Frustration among eleven commuting Pauli strings on four qubits

Each site has a spin ½ with Pauli matrices X, Y, Z, and a string is a product of these. Using the relations among its commuting terms, find the lowest eigenvalue E₀ of
  (a) H = 3X₁Y₃ − 2Z₂X₄ − Y₁Z₂X₃ + 3Z₁Z₂Z₃ − X₁Y₂Y₄ − 2X₁X₂Z₄ + Y₁X₃X₄ − Y₂Y₃Y₄ − X₂Y₃Z₄ − 3Z₁Y₂X₃Z₄ + Z₁X₂X₃Y₄
  (b) H = 2Y₁Y₃ + 2X₂Z₄ − 2Z₁X₂Z₃ − 2X₁X₂X₃ − Y₁Z₂X₄ + 2Z₁Z₃Z₄ + X₁X₃Z₄ − 2Z₂Y₃X₄ − 2Y₂Y₃Y₄ + Y₁X₂Y₃Z₄ − 2X₁Y₂Z₃X₄
  (c) H = Z₁Z₃ − Z₂Z₄ − X₁Z₂X₃ − Y₁Z₂Y₃ − Z₁Y₂Y₄ − Z₁X₂X₄ + Y₁Y₃Z₄ − X₁X₃Z₄ − Y₂Z₃Y₄ − X₂Z₃X₄ − Z₁Z₂Z₃Z₄
  (d) H = 2Z₁Y₃ − 2Y₂Z₄ − X₁Y₂Z₃ + Z₁X₂Y₄ − Z₁Z₂X₄ − 2X₁Z₃Z₄ − 2Y₁X₃Z₄ − X₂Y₃Y₄ + Z₂Y₃X₄ + 2Y₁Z₂Z₃Y₄ − Z₁Y₂Y₃Z₄

(a) Give each string the sign that H favours: g₁ = −X₁Y₃, g₂ = Z₂X₄, g₃ = Y₁Z₂X₃, g₄ = −Z₁Z₂Z₃, g₅ = X₁Y₂Y₄, g₆ = X₁X₂Z₄, g₇ = −Y₁X₃X₄, g₈ = Y₂Y₃Y₄, g₉ = X₂Y₃Z₄, g₁₀ = Z₁Y₂X₃Z₄, g₁₁ = −Z₁X₂X₃Y₄. With the projectors uₖ = (1 − gₖ)/2,
  H = −19 + 6u₁ + 4u₂ + 2u₃ + 6u₄ + 2u₅ + 4u₆ + 2u₇ + 2u₈ + 2u₉ + 6u₁₀ + 2u₁₁.

Where a product is −1, at least one factor is −1. Among the frustrated products are
  g₁g₅g₈ = (−Y₂Y₃Y₄)(Y₂Y₃Y₄) = −1, so u₁ + u₅ + u₈ ≥ 1
  g₁g₆g₉ = (−X₂Y₃Z₄)(X₂Y₃Z₄) = −1, so u₁ + u₆ + u₉ ≥ 1
  g₆g₇g₁₁ = (Z₁X₂X₃Y₄)(−Z₁X₂X₃Y₄) = −1, so u₆ + u₇ + u₁₁ ≥ 1
With weights 2, 2 and 2 they add up to 4u₁ + 2u₅ + 4u₆ + 2u₇ + 2u₈ + 2u₉ + 2u₁₁ ≥ 6. No coefficient exceeds H's, so E₀ ≥ −19 + 6 = −13.

The strings g₁, g₂, g₃ and g₅ are independent, so some state has g₁ = g₂ = g₃ = g₅ = 1. In it
  g₄ = g₁g₃ = 1
  g₆ = g₂g₅ = 1
  g₇ = −g₂g₃ = −1
  g₈ = −g₁g₅ = −1
  g₉ = −g₁g₂g₅ = −1
  g₁₀ = g₂g₃g₅ = 1
  g₁₁ = g₃g₅ = 1
It pays for g₇, g₈ and g₉, and has energy −19 + 2 + 2 + 2 = −13. The bounds meet, so E₀ = −13.

(b) Let g₁ = −Y₁Y₃, g₂ = −X₂Z₄, g₃ = Z₁X₂Z₃, g₄ = X₁X₂X₃, g₅ = Y₁Z₂X₄, g₆ = −Z₁Z₃Z₄, g₇ = −X₁X₃Z₄, g₈ = Z₂Y₃X₄, g₉ = Y₂Y₃Y₄, g₁₀ = −Y₁X₂Y₃Z₄, g₁₁ = X₁Y₂Z₃X₄. Then
  H = −19 + 4u₁ + 4u₂ + 4u₃ + 4u₄ + 2u₅ + 4u₆ + 2u₇ + 4u₈ + 4u₉ + 2u₁₀ + 4u₁₁.

Among the frustrated products are
  g₁g₂g₁₀ = (Y₁X₂Y₃Z₄)(−Y₁X₂Y₃Z₄) = −1, so u₁ + u₂ + u₁₀ ≥ 1
  g₁g₅g₈ = (−Z₂Y₃X₄)(Z₂Y₃X₄) = −1, so u₁ + u₅ + u₈ ≥ 1
  g₂g₈g₉ = (−Y₂Y₃Y₄)(Y₂Y₃Y₄) = −1, so u₂ + u₈ + u₉ ≥ 1
  g₇g₉g₁₁ = (−X₁Y₂Z₃X₄)(X₁Y₂Z₃X₄) = −1, so u₇ + u₉ + u₁₁ ≥ 1
With weights 2, 2, 2 and 2 they add up to 4u₁ + 4u₂ + 2u₅ + 2u₇ + 4u₈ + 4u₉ + 2u₁₀ + 2u₁₁ ≥ 8, so E₀ ≥ −19 + 8 = −11.

The strings g₁, g₂, g₃ and g₅ are independent, so some state has g₁ = g₂ = g₃ = 1, g₅ = −1. In it
  g₄ = g₁g₃ = 1
  g₆ = g₂g₃ = 1
  g₇ = g₁g₂g₃ = 1
  g₈ = −g₁g₅ = 1
  g₉ = g₁g₂g₅ = −1
  g₁₀ = −g₁g₂ = −1
  g₁₁ = −g₃g₅ = 1
It pays for g₅, g₉ and g₁₀, and has energy −19 + 2 + 4 + 2 = −11. The bounds meet, so E₀ = −11.

(c) Let g₁ = −Z₁Z₃, g₂ = Z₂Z₄, g₃ = X₁Z₂X₃, g₄ = Y₁Z₂Y₃, g₅ = Z₁Y₂Y₄, g₆ = Z₁X₂X₄, g₇ = −Y₁Y₃Z₄, g₈ = X₁X₃Z₄, g₉ = Y₂Z₃Y₄, g₁₀ = X₂Z₃X₄, g₁₁ = Z₁Z₂Z₃Z₄. Then
  H = −11 + 2u₁ + 2u₂ + 2u₃ + 2u₄ + 2u₅ + 2u₆ + 2u₇ + 2u₈ + 2u₉ + 2u₁₀ + 2u₁₁.

Among the frustrated products are
  g₁g₆g₁₀ = (−X₂Z₃X₄)(X₂Z₃X₄) = −1, so u₁ + u₆ + u₁₀ ≥ 1
  g₁g₇g₈ = (−X₁X₃Z₄)(X₁X₃Z₄) = −1, so u₁ + u₇ + u₈ ≥ 1
  g₂g₄g₇ = (Y₁Y₃Z₄)(−Y₁Y₃Z₄) = −1, so u₂ + u₄ + u₇ ≥ 1
  g₂g₅g₆ = (−Z₁X₂X₄)(Z₁X₂X₄) = −1, so u₂ + u₅ + u₆ ≥ 1
  g₂g₉g₁₀ = (−X₂Z₃X₄)(X₂Z₃X₄) = −1, so u₂ + u₉ + u₁₀ ≥ 1
  g₄g₈g₁₁ = (−Z₁Z₂Z₃Z₄)(Z₁Z₂Z₃Z₄) = −1, so u₄ + u₈ + u₁₁ ≥ 1
  g₅g₁₀g₁₁ = (−Z₁Z₂Z₃Z₄)(Z₁Z₂Z₃Z₄) = −1, so u₅ + u₁₀ + u₁₁ ≥ 1
  g₆g₉g₁₁ = (−Z₁Z₂Z₃Z₄)(Z₁Z₂Z₃Z₄) = −1, so u₆ + u₉ + u₁₁ ≥ 1
  g₃g₄g₅g₉ = (−Z₁Z₃)(Z₁Y₂Y₄)(Y₂Z₃Y₄) = (−Y₂Z₃Y₄)(Y₂Z₃Y₄) = −1, so u₃ + u₄ + u₅ + u₉ ≥ 1
With weights 2/3, 4/3, 2/3, 2/3, 2/3, 2/3, 2/3, 2/3 and 2/3 they add up to 2u₁ + 2u₂ + (2/3)u₃ + 2u₄ + 2u₅ + 2u₆ + 2u₇ + 2u₈ + 2u₉ + 2u₁₀ + 2u₁₁ ≥ 20/3, so E₀ ≥ −11 + 20/3 = −13/3.

The strings g₁, g₂, g₃ and g₅ are independent, so some state has g₁ = g₂ = g₃ = g₅ = 1. In it
  g₄ = g₁g₃ = 1
  g₆ = −g₂g₅ = −1
  g₇ = −g₁g₂g₃ = −1
  g₈ = g₂g₃ = 1
  g₉ = −g₁g₅ = −1
  g₁₀ = g₁g₂g₅ = 1
  g₁₁ = −g₁g₂ = −1
It pays for g₆, g₇, g₉ and g₁₁, and has energy −11 + 2 + 2 + 2 + 2 = −3. Every level is −11 plus an even integer, which lifts the lower bound to −3. The bounds meet, so E₀ = −3.

(d) Let g₁ = −Z₁Y₃, g₂ = Y₂Z₄, g₃ = X₁Y₂Z₃, g₄ = −Z₁X₂Y₄, g₅ = Z₁Z₂X₄, g₆ = X₁Z₃Z₄, g₇ = Y₁X₃Z₄, g₈ = X₂Y₃Y₄, g₉ = −Z₂Y₃X₄, g₁₀ = −Y₁Z₂Z₃Y₄, g₁₁ = Z₁Y₂Y₃Z₄. Then
  H = −16 + 4u₁ + 4u₂ + 2u₃ + 2u₄ + 2u₅ + 4u₆ + 4u₇ + 2u₈ + 2u₉ + 4u₁₀ + 2u₁₁.

Among the frustrated products are
  g₁g₂g₁₁ = (−Z₁Y₂Y₃Z₄)(Z₁Y₂Y₃Z₄) = −1, so u₁ + u₂ + u₁₁ ≥ 1
  g₃g₄g₁₀ = (Y₁Z₂Z₃Y₄)(−Y₁Z₂Z₃Y₄) = −1, so u₃ + u₄ + u₁₀ ≥ 1
  g₇g₉g₁₀ = (Y₁Z₂Z₃Y₄)(−Y₁Z₂Z₃Y₄) = −1, so u₇ + u₉ + u₁₀ ≥ 1
With weights 2, 2 and 2 they add up to 2u₁ + 2u₂ + 2u₃ + 2u₄ + 2u₇ + 2u₉ + 4u₁₀ + 2u₁₁ ≥ 6, so E₀ ≥ −16 + 6 = −10.

The strings g₁, g₂, g₃ and g₄ are independent, so some state has g₁ = g₂ = g₃ = g₄ = 1. In it
  g₅ = g₂g₄ = 1
  g₆ = g₂g₃ = 1
  g₇ = g₁g₂g₃ = 1
  g₈ = g₁g₄ = 1
  g₉ = g₁g₂g₄ = 1
  g₁₀ = −g₃g₄ = −1
  g₁₁ = −g₁g₂ = −1
It pays for g₁₀ and g₁₁, and has energy −16 + 4 + 2 = −10. The bounds meet, so E₀ = −10.